Building Bazley's bound for ¹Σ⁺, ³Σ⁺ and ³Π in HeH₃³⁺ (line with spacings R, 2R and R, R = 1.5 bohr)

Two electrons move in the continuum around fixed nuclei: He, H(1), H(2) and H(3) lie on a line in that order, with spacings R, 2R and R, where R = 1.5. In atomic units Ĥ = h₁ + h₂ + 1/r₁₂, with h = −∇²/2 − 2/r_He − 1/r_H(1) − 1/r_H(2) − 1/r_H(3). Energies omit the nuclear repulsion, 1/1.5 + 2/1.5 + 1/3 + 1/4.5 + 2/4.5 + 2/6 ≈ 3.333. The point group is C∞v, of whose rotations about the z axis only multiples of 45° are used to sort the states. In each of the sectors ¹Σ⁺ (totally symmetric), ³Σ⁺ and ³Π (transforming like x), the levels are E₀ ≤ E₁ ≤ …, with each multiplet counted once. Which configurations carry the lower bound on E₀?

Bounds are rounded outwards (lower ones down, upper ones up), and M's diagonal is rounded up with a margin. Gaps and percentages come from the printed numbers.

The states of h below −0.63 are counted by the eigenvalues above 1 of its Birman–Schwinger kernel. Expanding that in 2024 Sturmians, with a bound on the rest, shows that eigenvalue number 25 is at most 0.972, so there are only 24: 10×σ + 5×π + 2×δ. Gaussian orbitals |i⟩ approximate those, and 3×π + 4×σ more, marked °, allow for correlation. Bounds on their residuals prove h ≥ Σ eᵢ|i⟩⟨i| − 0.63(1 − P), where P projects on all 34. These are the main ones used below, with their radius about the centre of charge, their mean inverse distance from each kind of centre (which shows where they sit) and their e:

orbital | √⟨r²⟩ | ⟨1/r_He⟩ | ⟨1/r_H(1)⟩ | ⟨1/r_H(2)⟩ | ⟨1/r_H(3)⟩ | e
1σ | 2.39 | 1.93 | 0.77 | 0.23 | 0.17 | −3.1001
2σ | 2.22 | 0.47 | 0.72 | 0.73 | 0.50 | −1.9921
3σ | 2.54 | 0.51 | 0.75 | 0.71 | 0.61 | −1.8629
1π | 2.67 | 0.57 | 0.55 | 0.26 | 0.19 | −1.3868
4σ | 3.2 | 0.31 | 0.43 | 0.57 | 0.72 | −1.3028
5σ | 3.7 | 0.52 | 0.38 | 0.28 | 0.24 | −1.1685
2π | 3.2 | 0.29 | 0.33 | 0.44 | 0.36 | −1.1002
6σ | 4.0 | 0.32 | 0.33 | 0.36 | 0.26 | −0.9609
3π | 3.9 | 0.32 | 0.33 | 0.32 | 0.32 | −0.8579
4π | 4.7 | 0.29 | 0.30 | 0.21 | 0.17 | −0.7710
11σ° | 3.6 | 1.01 | 0.81 | 0.25 | 0.21 | −0.4320
7π° | 3.9 | 0.29 | 0.30 | 0.63 | 0.46 | −0.3452
8π° | 3.7 | 0.62 | 0.59 | 0.28 | 0.22 | −0.3224
13σ° | 3.9 | 0.86 | 0.73 | 0.38 | 0.54 | −0.1585

Without repulsion a configuration has its bare energy, the sum of its e. A state with an electron outside P is only known to lie above −3.1001 − 0.63 = −3.7301, a ceiling on every bound from these orbitals. Bazley's projection restores part of the repulsion: by Cauchy–Schwarz, 1/r₁₂ is at least the operator that is (Q r₁₂ Q)⁻¹ on a set Q of configurations and 0 elsewhere, so that replacement lowers every level. A bound is set either by an eigenvalue of the matrix inside Q or by something left outside. Q starts from the lowest configuration. Each later step adds the lowest one outside if that holds the bound down, and otherwise the one that gains most at that step. The first few give a certificate: with their bare energies D on a diagonal and a rounded matrix M ≥ Q r₁₂ Q, completing squares in D + M⁻¹ − x leaves as many negative ones as there are eigenvalues below x. That is done with the exact M⁻¹ and shown rounded, without terms under 0.0005, and rounding M and x can leave it a little below the table's row for the same configurations. The conclusions use each table's last row, and not these short certificates.

¹Σ⁺ has 14·15/2 (σ⊗σ) + 8·9/2 (π⊗π) + 2·3/2 (δ⊗δ) = 144 configurations. From above, 256 correlated Gaussians give −5.1452, which leaves 1.0550 to recover from bare (1σ)².

added to Q | its bare energy | bound set by | E₀ ≥ | recovered
(1σ)² | −3.1001 − 3.1001 = −6.2002 | Q's matrix | −5.3134 | 84.1%
1σ 5σ | −3.1001 − 1.1685 = −4.2686 | Q's matrix | −5.2996 | 85.4%
1σ 11σ° | −3.1001 − 0.4320 = −3.5321 | Q's matrix | −5.2920 | 86.1%
1σ 13σ° | −3.1001 − 0.1585 = −3.2586 | Q's matrix | −5.2861 | 86.6%
1σ 6σ | −3.1001 − 0.9609 = −4.0610 | Q's matrix | −5.2803 | 87.2%
1σ 3σ | −3.1001 − 1.8629 = −4.9630 | Q's matrix | −5.2764 | 87.6%
1σ 2σ | −3.1001 − 1.9921 = −5.0922 | Q's matrix | −5.2707 | 88.1%
all 144 |  | Q's matrix | −5.2093 | 93.9%

For the first three, with x = −5.294:

rows of M | rows of M⁻¹, to four decimals | diagonal of D + M⁻¹ − x
1.129  −0.262  −0.141 | 0.9148  0.0881  0.0693 | 0.0086
−0.262  2.994  −0.347 | 0.0881  0.3484  0.0579 | 1.3738
−0.141  −0.347  2.301 | 0.0693  0.0579  0.4476 | 2.2095

The quadratic form is about 2.209(v₃ + 0.031v₁ + 0.026v₂)² + 1.372(v₂ + 0.063v₁)² + 0.0010v₁². Outside Q nothing is below 1σ 2σ at −5.0922, so E₀ ≥ −5.294, against the table's −5.2920.

³Σ⁺ has 14·13/2 (σ⊗σ) + 8·7/2 (π⊗π) + 2·1/2 (δ⊗δ) = 120 configurations. From above, 256 correlated Gaussians give −4.8260, which leaves 0.2662 to recover from bare 1σ 2σ.

added to Q | its bare energy | bound set by | E₀ ≥ | recovered
1σ 2σ | −3.1001 − 1.9921 = −5.0922 | 1σ 3σ | −4.9630 | 48.5%
1σ 3σ | −3.1001 − 1.8629 = −4.9630 | Q's matrix | −4.8350 | 96.6%
2σ 3σ | −1.9921 − 1.8629 = −3.8550 | Q's matrix | −4.8331 | 97.3%
1σ 4σ | −3.1001 − 1.3028 = −4.4029 | Q's matrix | −4.8315 | 97.9%
2σ 4σ | −1.9921 − 1.3028 = −3.2949 | Q's matrix | −4.8310 | 98.1%
1σ 6σ | −3.1001 − 0.9609 = −4.0610 | Q's matrix | −4.8306 | 98.3%
2σ 11σ° | −1.9921 − 0.4320 = −2.4241 | Q's matrix | −4.8305 | 98.3%
all 120 |  | Q's matrix | −4.8293 | 98.8%

For the first three, with x = −4.835:

rows of M | rows of M⁻¹, to four decimals | diagonal of D + M⁻¹ − x
3.43  −1.40  −0.34 | 0.3481  0.1337  0.0204 | 0.0909
−1.40  3.60  0.30 | 0.1337  0.3309  −0.0140 | 0.2029
−0.34  0.30  3.84 | 0.0204  −0.0140  0.2633 | 1.2433

The quadratic form is about 1.243(v₃ + 0.016v₁ − 0.011v₂)² + 0.203(v₂ + 0.660v₁)² + 0.0022v₁². Outside Q nothing is below 1σ 4σ at −4.4029, so E₀ ≥ −4.835, against the table's −4.8331. Ignoring everything outside Q, 1σ 2σ alone, with its own ⟨r₁₂⟩, would give the false −5.0922 + 1/3.420 ≈ −4.800. Using only M's diagonal would give −4.801, which is 0.0250 above the upper bound.

³Π has 14·8 (σ⊗π) + 8·2 (π⊗δ) = 128 configurations. From above, 256 correlated Gaussians give −4.0556, which leaves 0.4313 to recover from bare 1σ 1π.

added to Q | its bare energy | bound set by | E₀ ≥ | recovered
1σ 1π | −3.1001 − 1.3868 = −4.4869 | 1σ 2π | −4.2003 | 66.5%
1σ 2π | −3.1001 − 1.1002 = −4.2003 | Q's matrix | −4.0772 | 95.0%
1σ 4π | −3.1001 − 0.7710 = −3.8711 | Q's matrix | −4.0739 | 95.8%
1π 5σ | −1.3868 − 1.1685 = −2.5553 | Q's matrix | −4.0720 | 96.2%
1σ 8π° | −3.1001 − 0.3224 = −3.4225 | Q's matrix | −4.0701 | 96.6%
1σ 7π° | −3.1001 − 0.3452 = −3.4453 | Q's matrix | −4.0693 | 96.8%
2σ 2π | −1.9921 − 1.1002 = −3.0923 | Q's matrix | −4.0686 | 97.0%
all 128 |  | Q's matrix | −4.0606 | 98.8%

For the first three, with x = −4.077:

rows of M | rows of M⁻¹, to four decimals | diagonal of D + M⁻¹ − x
2.37  −0.57  −0.48 | 0.4463  0.0595  0.0494 | 0.0364
−0.57  4.33  −0.07 | 0.0595  0.2390  0.0103 | 0.1157
−0.48  −0.07  4.42 | 0.0494  0.0103  0.2318 | 0.4377

The quadratic form is about 0.438(v₃ + 0.113v₁ + 0.023v₂)² + 0.115(v₂ + 0.506v₁)² + 0.0013v₁². Outside Q nothing is below 1σ 3π at −3.9580, so E₀ ≥ −4.077, against the table's −4.0739.

Taking out of the full Q every configuration with an orbital of one symmetry lowers the bounds by:

orbitals | ¹Σ⁺ | ³Σ⁺ | ³Π
σ | 0.9909 (to bare (1σ)²) | 0.2629 (to bare 1σ 2σ) | 0.4263 (to bare 1σ 1π)
π | 0.0209 | 0.0002 | 0.4263 (to bare 1σ 1π)
δ | under 0.0001 | under 0.0001 | 0.0012

The full bounds took 120 s. In the vector that attains each (uncertified), the slack comes from the projected repulsion and from replacing h by e. Those two parts reach from the unrounded bound up to that vector's own true energy, and so need not add up to the gap to the Gaussians' upper bound. That gap is also given relative to the ionization energy (the ion's ground energy, from a separate trial function, less this level's upper bound: −3.099 + 5.145 = 2.046 for ¹Σ⁺, −3.099 + 4.826 = 1.727 for ³Σ⁺, −3.099 + 4.055 = 0.956 for ³Π).

sector | leading weights | true − projected repulsion | ⟨h₁ + h₂⟩ − bare | gap
¹Σ⁺ | (1σ)² 0.942, 1σ 2σ 0.027, 1σ 3σ 0.0099 | 0.9717 − 0.8994 = 0.0723 | 0.0067 | 0.0641 (3.1%)
³Σ⁺ | 1σ 2σ 0.689, 1σ 3σ 0.308, 1σ 4σ 0.0012 | 0.2216 − 0.2211 = 0.0005 | 0.0028 | 0.0033 (0.19%)
³Π | 1σ 1π 0.716, 1σ 2π 0.265, 1σ 4π 0.012 | 0.3410 − 0.3371 = 0.0039 | 0.0024 | 0.0050 (0.52%)